The number of promoted electrons in HSiBr from density matrices under an energy cap

HSiBr lies in the yz plane, with z pointing from Si to Br and H on the +y side. It has Si–H = 1.54 Å, Si–Br = 2.27 Å and ∠HSiBr = 95°. Ĥ is the Coulomb Hamiltonian of 10 electrons (40 more are frozen) in 8 orbitals: 16a′² 17a′² 6a″² 18a′² 19a′² of Hartree–Fock (RHF) in cc-pVDZ, and the 3 virtual combinations closest to the STO-3G space. Its rounded integrals define a finite-basis problem, not the continuum one. Energies are in mEh, with totals counted from E(RHF) = −2861.893 Eh. The Fock levels are 16a′ −664 (57% on Si), 17a′ −486 (52% on Br), 6a″ −430, 18a′ −430, 19a′ −346 (60% on Si), 7a″ 102 (94% on Si), 20a′ 251 (74% on Si) and 21a′ 419 (59% on Si). Percentages are uncertified weights of orbitals on atoms and, below, of vectors in excitations i → a of the RHF determinant (only the largest are listed).

ψ is the lowest of 616 ¹A′ states (in Cs), and A is the number of promoted electrons, the total occupation of the orbitals that RHF leaves empty. Operators are projected on these states. Enclose ⟨A⟩ in ψ by semidefinite programs over the 616 elements of the one- and two-electron density matrices, given the electron number N, the spin S and an upper bound U on the energy. Bounds are rounded outwards. Widths are taken from the printed bounds; other table entries, intermediate steps and diagnostics use unrounded values.

The one-electron matrix of A has the rounded eigenvalues 0 (×5), 1 (×3). Filling the unrounded ones from either end with 5 pairs gives A₋ = 0 ≤ A ≤ A₊ = 6. Every state has ⟨O†O⟩ ≥ 0 for O ~ aa (D), a†a† (Q) and a†a (G), and ⟨O†O + OO†⟩ ≥ 0 for aaa (T1). For O ~ a†a that keep its spin and spatial symmetry, the eigenstate ψ also obeys 16 Brillouin equations ⟨[Ĥ, O]⟩ = 0 (B) and, being the lowest, stability, ⟨[O†, [Ĥ, O]]⟩ ≥ 0 (St). So ⟨A⟩ lies between the extremes of A over all density matrices that pass these tests and have ⟨Ĥ⟩ ≤ U; no gap is needed. With U = −38.23, from full CI, verified dual solutions give these intervals, whose widths are in units of 0.0853, the distance from RHF's 0 to the uncertified true 0.0853:
conditions | largest block | seconds | energy ≥ | ⟨A⟩ | width
D and occupations ≤ 2 | 24 | 1.1 | −3641 | [A₋, A₊] | 70
DQ | 24 | 1.8 | −100 | [0.00, 1.09] | 13
DQG | 40 | 4.2 | −43.0 | [0.04, 0.20] | 1.9
DQG + B | 40 | 4.2 | −43.0 | [0.04, 0.20] | 1.9
DQG + T1 | 94 | 15 | −39.8 | [0.057, 0.137] | 0.94
DQG + T1 + B | 94 | 14 | −39.8 | [0.058, 0.137] | 0.93

B removes under 3% of the DQG width. It cannot raise the energy bound, since the relaxed set is closed under orbital rotations. T1 takes the distance from that bound to U from 4.77 to 1.57, for which a square-root law predicts a width of 0.16×√(1.57/4.77) ≈ 0.092; it is 0.08. Keeping occupations between 0 and 2, DQG + B gives [0.04, 0.24] without D, [0.02, 0.40] without Q and [0.01, 1.08] without G.

On states of this N and S, with the squares O†O sorted by O's spin, the DQG certificates read, with rounded multipliers, A − 0.04 ⪰ 0.00495(U − Ĥ) + squares, whose mean in ψ includes 33% from singlet Q, 31% from singlet G and 20% from triplet G; and 0.20 − A ⪰ 0.0115(U − Ĥ) + squares, whose mean in ψ includes 39% from singlet G, 28% from singlet Q and 18% from triplet G. DQG's extreme one-electron density matrices (uncertified) differ most in:
element | of A | at the minimum | in ψ | at the maximum
7a″ | 1 | 0.020 | 0.040 | 0.117
19a′ | 0 | 1.985 | 1.967 | 1.910
6a″–7a″ | 0 | 0.021 | 0.040 | 0.073
20a′ | 1 | 0.012 | 0.022 | 0.040
The minimum has |⟨[Ĥ, O]⟩| = 8.6 for the rotation of 6a″ into 7a″, and a violated doublet T1 condition, led by a(19a′) a(19a′) a(21a′). The maximum has |⟨[Ĥ, O]⟩| = 13 for the rotation of 6a″ into 7a″, and a violated doublet T1 condition, led by a(19a′) a(19a′) a(21a′).

Looser caps give these intervals, beside the extremes over genuine states under the same cap:
cap U | all ¹A′ states (uncertified) | DQG | DQG + B | DQG + B + St
none | – | [A₋, A₊] | [A₋, 5.85] | [A₋, 4.37]
0 (RHF) | [0.00, 0.40] | [A₋, 0.50] | [A₋, 0.50] | [A₋, 0.50]
−36.8 (CISD) | [0.054, 0.125] | [0.03, 0.22] | [0.03, 0.22] | [0.03, 0.22]
−38.23 (full CI) | [0.0822, 0.0884] | [0.04, 0.20] | [0.04, 0.20] | [0.04, 0.20]

With no cap, B and St leave 73% of DQG's interval, and B alone 98%. Every other configuration has A ≥ 1, so the RHF determinant has a weight of at least 0.863 in ψ.